Blume–Capel model on the stacked triangular lattice, with J₁, J₂, J₃′, h and D

The infinite stacked triangular lattice consists of the integer points (x, y, z), with metric R² = x² + xy + y² + 2z². Each site has a spin S = 0 or ±1, and H = Σ J SᵢSⱼ + Σ D Sᵢ² − Σ h Sᵢ, counting each pair once, with couplings labelled by symmetry class.

class | R² | example | pairs per site
1 | 1 | (0,0,0) to (1,0,0) | 3
2 | 2 | (0,0,0) to (0,0,1) | 1
3′ | 3 | (0,0,0) to (1,1,0), Δz = 0 | 3

Bound the ground-state energy per site, E₀, for (J₁, J₂, J₃′, h, D) = (4, 4, −3, 3, 1), (−3, −3, 3, 1, 1), (4, 2, 1, 14, 8) and (−12, 5, 12, 19, 25).

With spatial averages M = ⟨S⟩, Q = ⟨S²⟩ and C = ⟨SᵢSⱼ⟩, the energy per site is E = 3J₁C₁ + J₂C₂ + 3J₃′C₃′ − hM + DQ. An inequality that holds in every state of a small cluster can be averaged over all the cluster's symmetry images. That makes it a linear constraint on these moments in any configuration, periodic or not. Below, a, b, c, … are the values on a cluster's sites, in order, and brackets give the classes of their pairs. Each step adds a constraint that the last optimum violates, and minimizes E again. The steps were picked from a wider search, with the final certificate known.

For (4, 4, −3, 3, 1), E = −3M + Q + 12C₁ + 4C₂ − 9C₃′. Term by term, E ≥ −28 at the moments (M, Q, C₁, C₂, C₃′) = (1, 0, −1, −1, 1).
On the site a (0,0,0), the integer N = a has ⟨N⟩ = M and ⟨N²⟩ = Q, so N(N−1) ≥ 0 gives L₁ = −M + Q ≥ 0. It was −1 at the last optimum; now linear programming gives E ≥ −27 at (1, 1, −1, −1, 1).
On (0,0,0), (0,0,1) [in class 2], (a+b)(a+b−1) ≥ 0 gives L₂ = −M + Q + C₂ ≥ 0. It was −1; now E ≥ −24 at (0, 1, −1, −1, 1).
On the equilateral triangle a (0,0,0), b (1,0,0), c (0,1,0) [all pairs in class 1], (a+b+c)(a+b+c−1) ≥ 0 gives L₃ = −M + Q + 2C₁ ≥ 0. It was −1; now E ≥ −21 at (−1, 1, −1, −1, 1).
On the sites of L₂, a + b + ab ≥ −1 in all 3² states, so L₄ = 1 + 2M + C₂ ≥ 0. It was −2; now E ≥ −18 at (0, 1, −1/2, −1, 1).
On the sites of L₃, ab + ac + bc ≥ −1 in all 3³ states, so L₅ = 1 + 3C₁ ≥ 0. It was −1/2; now E ≥ −16 at (0, 1, −1/3, −1, 1).
The certificate is E + 16 = 3L₂ + 4L₅ + 2(1 − Q) + (1 + C₂) + 9(1 − C₃′), in which no term is negative. From above, a search of periodic cells suggests S = −1 where 2x − 2y + 3z ≡ 0, 1, 2 mod 6; otherwise S = +1 (6-site cell). Per cell SᵢSⱼ sums to −6 over 18, −6 over 6 and 18 over 18 pairs, which matches the optimum, so E₀ = −16.
Relative to the ordering energy (a uniformly random configuration’s energy minus this one’s), 2/3 + 16 = 50/3, the gap went 72%, 66%, 48%, 30%, 12%, 0, and dropping one constraint reopens it to 6.0% (L₂) or 12% (L₅). For general couplings the multipliers are h on L₂, J₁ on L₅, h − D on (1 − Q), J₂ − h on (1 + C₂) and −3J₃′ on (1 − C₃′). Varying h alone, the proof holds for 1 ≤ h ≤ 4.

For (−3, −3, 3, 1, 1), E = −M + Q − 9C₁ − 3C₂ + 9C₃′. With L₁ to L₅, E ≥ −21 at (1, 1, 1, 1, −1).
On (0,0,0), (1,1,0) [in class 3′], (a+b)(a+b−1) ≥ 0 gives L₆ = −M + Q + C₃′ ≥ 0. It was −1; now E ≥ −20 at (0, 1, 1, 1, −1).
On (0,0,0), (1,0,0), (1,1,0) [ab, bc in class 1; ac in 3′], (a−b+c)(a−b+c+1) ≥ 0 gives L₇ = M + 3Q − 4C₁ + 2C₃′ ≥ 0. It was −3; now E ≥ −53/4 at (0, 1, 1/4, 1, −1).
On (2,0,0), (0,1,0), (1,2,0) [all pairs in class 3′], (a+b+c)(a+b+c−1) ≥ 0 gives L₈ = −M + Q + 2C₃′ ≥ 0. It was −1; now E ≥ −12 at (1, 1, 1, 1, 0).
On the sites of L₇, (a−b+c)(a−b+c−1) ≥ 0 gives L₉ = −M + 3Q − 4C₁ + 2C₃′ ≥ 0. It was −2; now E ≥ −11 at (0, 1, 1/2, 1, −1/2).
On the sites of L₇, −ab + ac − bc ≥ −1 in all 3³ states, so L₁₀ = 1 − 2C₁ + C₃′ ≥ 0. It was −1/2; now E ≥ −10 at (−1, 1, 0, 1, −1).
On the sites of L₈, ab + ac + bc ≥ −1 in all 3³ states, so L₁₁ = 1 + 3C₃′ ≥ 0. It was −2; now E ≥ −25/3 at (1/3, 1, 1/3, 1, −1/3).
On the centred triangle a (1,−1,0), b (−1,0,0), c (0,0,0), d (0,1,0) [ac, bc, cd in 1; ab, ad, bd in 3′], N = a+b−c+d has ⟨N⟩ = 2M and ⟨N²⟩ = 4Q − 6C₁ + 6C₃′, so N(N−1) ≥ 0 gives L₁₂ = −M + 2Q − 3C₁ + 3C₃′ ≥ 0. It was −1/3; now E ≥ −8 at (0, 1, 1/3, 1, −1/3).
The certificate is E + 8 = 3L₁₀ + L₁₁ + L₁₂ + (1 − Q) + 3(1 − C₂). Take S = −1 where y ≡ 0, 1 mod 4; otherwise S = +1 (4-site cell). Per cell SᵢSⱼ sums to 4 over 12, 4 over 4 and −4 over 12 pairs, which matches the optimum, so E₀ = −8.
Relative to the ordering energy, 2/3 + 8 = 26/3, the gap went 150%, 138%, 61%, 46%, 35%, 23%, 3.8%, 0, and dropping one constraint reopens it to 9.9% (L₁₀), 23% (L₁₁) or 3.8% (L₁₂). As C₁ = 1/3 − (1/2)L₁₀ + (1/6)L₁₁, any configuration within ε of E₀ has 1/3 − (1/6)ε ≤ C₁ ≤ 1/3 + (1/6)ε.

For (4, 2, 1, 14, 8), E = −14M + 8Q + 12C₁ + 2C₂ + 3C₃′. With L₁ to L₁₂, E ≥ −6 at (1, 1, 0, 0, 0).
On the rhombus a (0,0,0), b (1,0,0), c (0,1,0), d (1,1,0) [ab, ac, bc, bd, cd in 1; ad in 3′], N = a+b+c+d has ⟨N⟩ = 4M and ⟨N²⟩ = 4Q + 10C₁ + 2C₃′, so (N−1)(N−2) ≥ 0 gives L₁₃ = 1 − 6M + 2Q + 5C₁ + C₃′ ≥ 0. It was −3; now E ≥ −3/2 at (1/4, 1/4, 0, 0, 0).
The certificate is E + 3/2 = 2L₂ + (9/4)L₃ + (3/4)L₈ + (3/2)L₁₃. Take S = +1 at (0,0,0); otherwise S = 0, with periods (1,0,1), (1,0,−1), (0,2,0) (4-site cell). Per cell SᵢSⱼ sums to 0 over 12, 0 over 4 and 0 over 12 pairs, which matches the optimum, so E₀ = −3/2.
Relative to the ordering energy, 16/3 + 3/2 = 41/6, the gap went 66%, 0, and dropping one constraint reopens it to 29% (L₂), 18% (L₃), 3.7% (L₈) or 66% (L₁₃). The simpler choice of S = +1 where y + z ≡ 0 mod 2; otherwise S = 0 (2-site cell) has moments (1/2, 1/2, 1/6, 0, 1/6), so the certificate's nonzero terms are L₃ = 1/3 and L₈ = 1/3, and it lies (9/4)·(1/3) + (3/4)·(1/3) = 1 above the lower bound.

For (−12, 5, 12, 19, 25), E = −19M + 25Q − 36C₁ + 5C₂ + 36C₃′. With L₁ to L₁₃, E ≥ −6 at (1, 1, 2/3, 0, 1/3).
On the sites of L₂, −a − b + ab ≥ −1 in all 3² states, so L₁₄ = 1 − 2M + C₂ ≥ 0. It was −1; now E ≥ −4 at (0, 1, 1/3, −1, −1/3).
The certificate is E + 4 = 3L₂ + 12L₁₂ + 2L₁₄ + 2(1 − Q). Take S = −1 where y + 2z ≡ 0, 1 mod 4; otherwise S = +1 (4-site cell). Per cell SᵢSⱼ sums to 4 over 12, −4 over 4 and −4 over 12 pairs, which matches the optimum, so E₀ = −4.
Relative to the ordering energy, 50/3 + 4 = 62/3, the gap went 9.7%, 0, and dropping one constraint reopens it to 4.8% (L₂), 34% (L₁₂) or 9.7% (L₁₄). For general couplings the multipliers are J₁ + 2J₂ + 2J₃′ − h on L₂, −3J₁ − 3J₃′ on L₁₀, J₁ + 2J₃′ on L₁₂, h − J₁ − J₂ − 2J₃′ on L₁₄ and 3J₁ + 2J₂ + 6J₃′ − h − D on (1 − Q). Varying J₃′ alone, the proof holds for 35/3 ≤ J₃′ ≤ 12.

The searches whose results were kept took 0.5 s.